Weighted clusters for the spin-1 Heisenberg model on a four-coordinated trigonal net, J = (1, −1)

Spins 1 sit on an infinite four-coordinated trigonal net. Its 3D cell has three sites (A1 to A3), and A2(−1,0,1) is A2 shifted by (−1,0,1) cells. Each cell's six bonds form two symmetry classes:
class 1, J₁ = 1: A1–A2(−1,0,1), A1–A3(−1,0,−1), A2–A3 (making chains)
class 2, J₂ = −1: A1–A2, A1–A3(0,1,0), A2–A3(0,1,−1) (making chains)
H = Σ J Sᵢ·Sⱼ counts each bond once, with ħ = 1. Bound the ground-state energy per site, e.

Bounds are rounded outwards (lower ones down, upper ones up), and a tiny safety margin can shift even round values. Gaps and percentages come from the printed numbers.

Let c₁, c₂ be the means of ⟨S·S⟩ over each class. Then e = c₁ − c₂. Adding angular momenta shows −c₂ ≥ −1 on a bond and 2c₁ ≥ −3 on a two-arm star (A1, A2(−1,0,1), A3(−1,0,−1)). Multiplying by 1 and 0.5 and summing gives e ≥ −2.5000.

Any state bounds e from above. These repeat a unit along the given cell vectors, perhaps with commuting or disjoint gates on top, so that interval arithmetic can evaluate them on the infinite lattice.
optimized unit | repeated by | e ≤
21 unentangled spins | (2,1,−1) (1,0,2) (0,1,2) | −1.8150
15 spins with 30 commuting gates exp(−iθSᶻSᶻ), one a bond, in local axes | (1,1,−2) (1,0,1) (0,1,2) | −1.9539
one 9-site and one 6-site cluster | (1,1,−2) (1,0,1) (0,1,2) | −1.9437
one 9-site and one 6-site cluster joined by three 3-site gates | (1,1,−2) (1,0,1) (0,1,2) | −1.9624

For Anderson's cluster bound, spread one cell's total couplings, 3 for c₁ and −3 for c₂, over the matching terms in a cluster, to make an operator W. Averaged over its symmetry copies, ⟨W⟩ = 3e in the ground state, so e ≥ λ/3 for its lowest eigenvalue λ. The weights can be tuned, and other terms added with weights that cancel over equivalent places, since neither changes that average. These are five of 35 clusters tried with tuned weights, each the best trade-off of bound and simplicity in its size range, except IV, picked as a weaker contrast:
I, A1 with two of its four neighbours and two further sites: A1, A2(−1,0,1), A3(−1,0,−1), A2(−1,−1,0), A3(−1,1,0)
II, a class-2 bond with four of its six neighbours: A1, A2, A3, A3(−1,0,−1), A1(1,0,−1), A2(−1,0,1)
III, a class-2 bond with four of its six neighbours and two further sites: A1, A2, A3, A3(−1,0,−1), A1(1,0,−1), A2(−1,0,1), A1(0,−1,0), A2(−1,−1,0)
IV, a class-1 bond with its six neighbours: A1, A2(−1,0,1), A3(0,1,0), A3(−1,1,0), A3(−1,0,1), A3(−1,0,−1), A2, A1(−1,0,1)
V, a class-2 bond with its six neighbours and two further sites: A1, A2, A3(0,1,0), A3(0,1,−1), A3, A3(−1,0,−1), A1(1,0,−1), A2(−1,0,1), A1(0,−1,0), A2(−1,−1,0)

The table has certified lower bounds on e, with the number of free weights in brackets. The gap is from a row's best bound to the best trial state's energy, relative to that energy's magnitude, 1.9624.
cluster | sites | bonds by class | equal weights | tuned weights | added pair terms | added four-site terms | gap | seconds
I | 5 | 2+2 | −2.3729 | none free | none free | none free | 21% | <0.1
II | 6 | 4+1 | −2.3097 | −2.3097 (1) | −2.3097 (2) | none free | 18% | <0.1
III | 8 | 4+3 | −2.3176 | −2.2933 (2) | −2.2688 (6) | none free | 16% | 1
IV | 8 | 3+4 | −2.3526 | −2.3287 (2) | −2.3053 (8) | −2.3053 (14) | 17% | 0.8
V | 10 | 4+5 | −2.3326 | −2.2930 (3) | −2.2674 (12) | not run | 16% | 41
On V, tuned weights close 11% of the gap from −2.3326 and added pair terms 6.9%.

Number the sites of III from 1 to 8. Each row's terms share its weight evenly.
for | terms | equal weight | mean in a ground state of that W | tuned weight
c₁ | 1–4, 2–3 | 1.5 | −1.309 | 1.6
c₁ | 1–6, 2–5 | 1.5 | −1.481 | 1.4
c₂ | 1–2 | −1 | 0.838 | −2.1
c₂ | 3–7, 4–8 | −2 | 0.965 | −0.9
Equal weights let c₁ be −1.481 on 1–6 but −1.309 on the equivalent 1–4. Tuning gives these two terms the weights 0.70 and 0.80, and both means become −1.365 in a mixture of the tuned W's lowest states. For total Sᶻ = 2, 3, 4, 5, 6, W's lowest levels are −6.8805, −6.8805, −6.8805, −5.6454, −4.0875, and no other sector goes below the least of them. With these rounded weights, interval Cholesky factorization proves W ≥ −6.8806, so e ≥ −2.2936. The table's −2.2933 comes from a separate certificate, with the weights tuned to seven decimals.

That optimum still tells apart operators that the lattice makes equivalent. Added terms equalize the set below, the best of up to four tried, using one of the four further free weights.
added terms | mean beforehand | weight
S·S on 1–3, 2–4 | −1.043 | −0.62
S·S on 1–8, 2–7 | −0.880 | 0.62
The four earlier weights are now 1.6, 1.4, −3.36, 0.36. With this rounding, W ≥ −6.8065, so e ≥ −2.2689, a gain of 0.0247. The table's −2.2688 comes from a separate certificate, with all six free weights tuned to seven decimals.

The best lower bound is the table's entry for V with added pair terms, whose certificate isn't printed. So −2.2674 ≤ e ≤ −1.9624, which is 0.1474 to 0.4524 below the unentangled state's −1.8150. Diagonalizing 12 sites with periods (1,1,−2) (1,0,1) (0,1,1) gives an uncertified −2.1096.
uncertified mean | optimum of cluster V | best trial state | difference × coefficient in e
c₁ | −1.3289 | −1.1850 | 0.1439
c₂ | 0.9385 | 0.7774 | 0.1611
The last column adds up to 0.3050, which is cluster V's gap.

Retuning cluster III, without added terms, at other values of J₂ gives these bounds, beside its uncertified means:
J₂ | e ≥ | c₁ | c₂
−1.75 | −3.0056 | −1.32 | 0.96
−1.5 | −2.7654 | −1.33 | 0.96
−1.25 | −2.5276 | −1.35 | 0.94
−0.75 | −2.0644 | −1.39 | 0.90
−0.5 | −1.8438 | −1.41 | 0.86
0 | −1.5001 | −1.50 | −0.07
Used as a trial state at another J₂, the original ground state has energy e + (c₂)(J₂ + 1), which can't be below that row's bound. Since e ≤ −1.9624, J₂ = 0 gives c₂ ≥ (−1.5001 + 1.9624)/1 ≥ 0.462.